Classical Heisenberg spins on the edge-centred cubic lattice, with J₁, J₂ and J₃

The infinite edge-centred cubic lattice consists of the integer points (x, y, z) with no odd coordinate (type A) or one (type B), with metric R² = x² + y² + z². Each site has a classical unit vector S in three dimensions, and H = Σ J Sᵢ·Sⱼ, counting each pair once, with couplings labelled by symmetry class.

class | R² | example | pairs per site
1 | 1 | (0,0,0) to (1,0,0), A–B | 3/2
2 | 2 | (1,0,0) to (0,1,0), B–B | 3
3 | 4 | (0,1,0) to (2,1,0), B–B, no site at its midpoint | 3/2

Bound the ground-state energy per site, E₀, for (J₁, J₂, J₃) = (10, 9, 4), (8, 2, 1), (−8, 3, 1) and (−5, 4, −2).

Decimal bounds are rounded outwards (lower ones down, upper ones up). Gaps come from the printed bounds.

The Luttinger–Tisza method relaxes |S| = 1 on every site to ⟨|S|²⟩ = 1 on average. The energy is then a quadratic form in Fourier modes, so E₀ ≥ min λ(k), where λ is the lowest eigenvalue of Λ = ½ Σ J e^(ik·r), summed over the separations r from one sublattice to another. Here k·r = ux + vy + wz, and the sublattices are those of (0,0,0), (0,0,1), (0,1,0) and (1,0,0). The nonzero upper entries are
Λ₁₂ = J₁ cos w
Λ₁₃ = J₁ cos v
Λ₁₄ = J₁ cos u
Λ₂₂ = J₃(cos 2u + cos 2v)
Λ₂₃ = 2J₂ cos v cos w
Λ₂₄ = 2J₂ cos u cos w
Λ₃₃ = J₃(cos 2u + cos 2w)
Λ₃₄ = 2J₂ cos u cos v
Λ₄₄ = J₃(cos 2v + cos 2w)

Symmetric points of the zone, with some exact eigenvalues, are:
k₁ = (0°, 0°, 0°): 2J₃ − 2J₂ (×2), and two more
k₂ = (90°, 0°, 0°): −2J₂, 2J₃, and two more
k₃ = (90°, 90°, 0°): 0 (×2), and two more
k₄ = (90°, 90°, 90°): −2J₃ (×3), 0

For (10, 9, 4), in terms of each class's mean C = ⟨Sᵢ·Sⱼ⟩, the energy per site is E = 15C₁ + 27C₂ + 6C₃ ≥ −48. A squared sum of the spins a, b, c, … of a cluster is never negative, and averaging it over the cluster's symmetry images constrains these means. Brackets give the classes of its pairs. Elaborate squares can do better than simple ones, but are listed only where they match the best bound from λ.
On the square a (1,0,0), b (0,1,0), c (2,1,0), d (1,2,0) [ab, ac, bd, cd in class 2; ad, bc in 3], ⟨|a + b + c + d|²⟩ = 4 + 8C₂ + 4C₃, so L₁ = 1 + 2C₂ + C₃ ≥ 0.
On the tetrahedron a (0,0,0), b (1,0,0), c (0,1,0), d (0,0,1) [ab, ac, ad in 1; bc, bd, cd in 2], ⟨|a + b + c + d|²⟩ = 4 + 6C₁ + 6C₂, so L₂ = 2 + 3C₁ + 3C₂ ≥ 0. So E + 16 = 6L₁ + 5L₂ ≥ 0.
In floating point, λ = −10, −18, −14.7703, −8 at the symmetric points. The least found is −18, at k₂. That is weaker than the bound so far. The eigenvector at (90°, 0°, 0°) would need |S|² = (0, 2, 2, 0) on the sublattices.
Lyons and Kaplan fix ⟨|S|²⟩ on each type of site, so a shift of Λ’s diagonal that sums to zero costs unit spins nothing. Adding −6 on A and 2 on B lifts the least λ to −16, at k₂ and k₃.
Coplanar spins at azimuth k·r + φ on the site at r (one φ for each sublattice), with k = (180°, 0°, 0°), φ = (0°, 180°, 77.2°, 102.8°), all at polar angle 90° (as whenever none is given), have C = (−0.18563, −0.44831, 1) and E ≤ −8.8888. Coplanar spins with k = (90°, 0°, 0°), φ = (0°, 180°, 0°, 180°) and polar angles (180°, 100.5°, 100.5°, 0°) have C = (−0.211843, −0.432684, 0.355473) and E ≤ −12.7272. Collinear spins with periods (2,0,2), (2,0,−2), (0,4,0), pointing along [0,0,−1] at (0,0,0), (0,0,1), (0,2,0), (2,1,0), (1,2,0), (2,0,1), (3,2,0), (2,3,0); [0,0,1] at (1,0,0), (0,1,0), (2,0,0), (3,0,0), (0,3,0), (0,2,1), (2,2,0), (2,2,1), have C = (−1/3, −1/3, −1/3) and E = −16. So E₀ = −16. Relative to the size of the upper bound, the gaps were 200% (bonds) and 0 (squares).

For (8, 2, 1), E = 12C₁ + 6C₂ + (3/2)C₃ ≥ −39/2.
On the sites of L₂, L₃ = ⟨|2a + b + c + d|²⟩ = 7 + 12C₁ + 6C₂ ≥ 0. So E + 17/2 = L₃ + (3/2)(1 + C₃) ≥ 0.
Here λ = −9.7309, −9.4891, −9.0623, −2 at the symmetric points. The least found is −9.7309, at k₁. That is weaker than the bound so far. The eigenvector at (0°, 0°, 0°) would need |S|² = (2.68, 0.44, 0.44, 0.44) on the sublattices.
Adding 38/7 on A and −38/21 on B lifts the least λ to −8.4282, at k₃. A grid of N steps along each reciprocal period misses at most B(2π/N)²/8, where B sums bounds on Λ's second derivatives in those phases. With B = 12, the grid N = 8192 (refined only where needed, in interval arithmetic) has the least λ = −8.4282, and so proves E₀ ≥ −8.4283, in 0.6 s.
Coplanar spins with k = (180°, 0°, 0°), φ = (0°, 180°, −120°, −60°) have C = (−2/3, 1/6, 1) and E = −11/2. Noncoplanar spins with k = (90°, 180°, 0°), φ = (0°, −150°, −30°, 0°) and polar angles (60°, 90°, 90°, 180°) have C = (−2/3, 1/6, 1/3) and E = −13/2. Noncoplanar spins, optimized in the 16-site cell with periods (2,2,2), (2,−2,2), (−2,2,2) (directions not listed), have C = (−0.57735, 0, −1) and E ≤ −8.4282. So −8.4283 ≤ E₀ ≤ −8.4282. The gaps were 131% (bonds), 0.85% (squares) and 0.0012% (Lyons–Kaplan, all from the grid and rounding).

For (−8, 3, 1), E = −12C₁ + 9C₂ + (3/2)C₃ ≥ −45/2.
On the sites of L₂, L₄ = ⟨|b + c + d − 2a|²⟩ = 7 − 12C₁ + 6C₂ ≥ 0. So E + 17/2 = (3/2)L₁ + L₄ ≥ 0.
Here λ = −8.5242, −8.7047, −9.0623, −2 at the symmetric points. The least found is −9.0623, at k₃. That is weaker than the bound so far. The eigenvector at (90°, 90°, 0°) would need |S|² = (1.75, 2.25, 0, 0) on the sublattices.
Adding 38/7 on A and −38/21 on B lifts the least λ to −8.4282, at k₃. With B = 15, the grid N = 8192 has the least λ = −8.4282, and so proves E₀ ≥ −8.4283, in 0.8 s.
Coplanar spins with k = (0°, 0°, 0°), φ = (0°, 0°, −80.4°, 80.4°) have C = (0.44451, −0.20361, 1) and E ≤ −5.6666. Noncoplanar spins with k = (90°, 180°, 0°), φ = (0°, −63.8°, −116.2°, 0°) and polar angles (138.6°, 90°, 90°, 180°) have C = (0.444686, −0.203382, 1/3) and E ≤ −6.6666. Noncoplanar spins, optimized in the 16-site cell with periods (2,2,2), (2,−2,2), (−2,2,2) (directions not listed), have C = (0.57735, 0, −1) and E ≤ −8.4282. So −8.4283 ≤ E₀ ≤ −8.4282. The gaps were 167% (bonds), 0.85% (squares) and 0.0012% (Lyons–Kaplan, all from the grid and rounding).

For (−5, 4, −2), E = −(15/2)C₁ + 12C₂ − 3C₃ ≥ −45/2.
On the sites of L₂, ⟨|b + c + d − a|²⟩ = 4 − 6C₁ + 6C₂, so L₅ = 2 − 3C₁ + 3C₂ ≥ 0.
On (1,0,0), (0,1,0), (0,0,1) [all pairs in class 2], ⟨|a + b + c|²⟩ = 3 + 6C₂, so L₆ = 1 + 2C₂ ≥ 0. So E + 41/4 = (5/2)L₅ + (9/4)L₆ + 3(1 − C₃) ≥ 0.
Here λ = −12, −8, −3.3852, 0 at the symmetric points. The least found is −12, at k₁. That is weaker than the bound so far.
Adding −333/50 on A and 111/50 on B lifts the least λ to −9.7844, at k₁. With B = 63/4, the grid N = 8192 has the least λ = −9.7844, and so proves E₀ ≥ −9.7845, in 0.9 s.
Coplanar spins with k = (0°, 0°, 0°), φ = (0°, 0°, 100.8°, −100.8°) have C = (0.20841, −0.43485, 1) and E ≤ −9.7812. So −9.7845 ≤ E₀ ≤ −9.7812. The gaps were 130% (bonds), 4.8% (squares) and 0.034% (Lyons–Kaplan).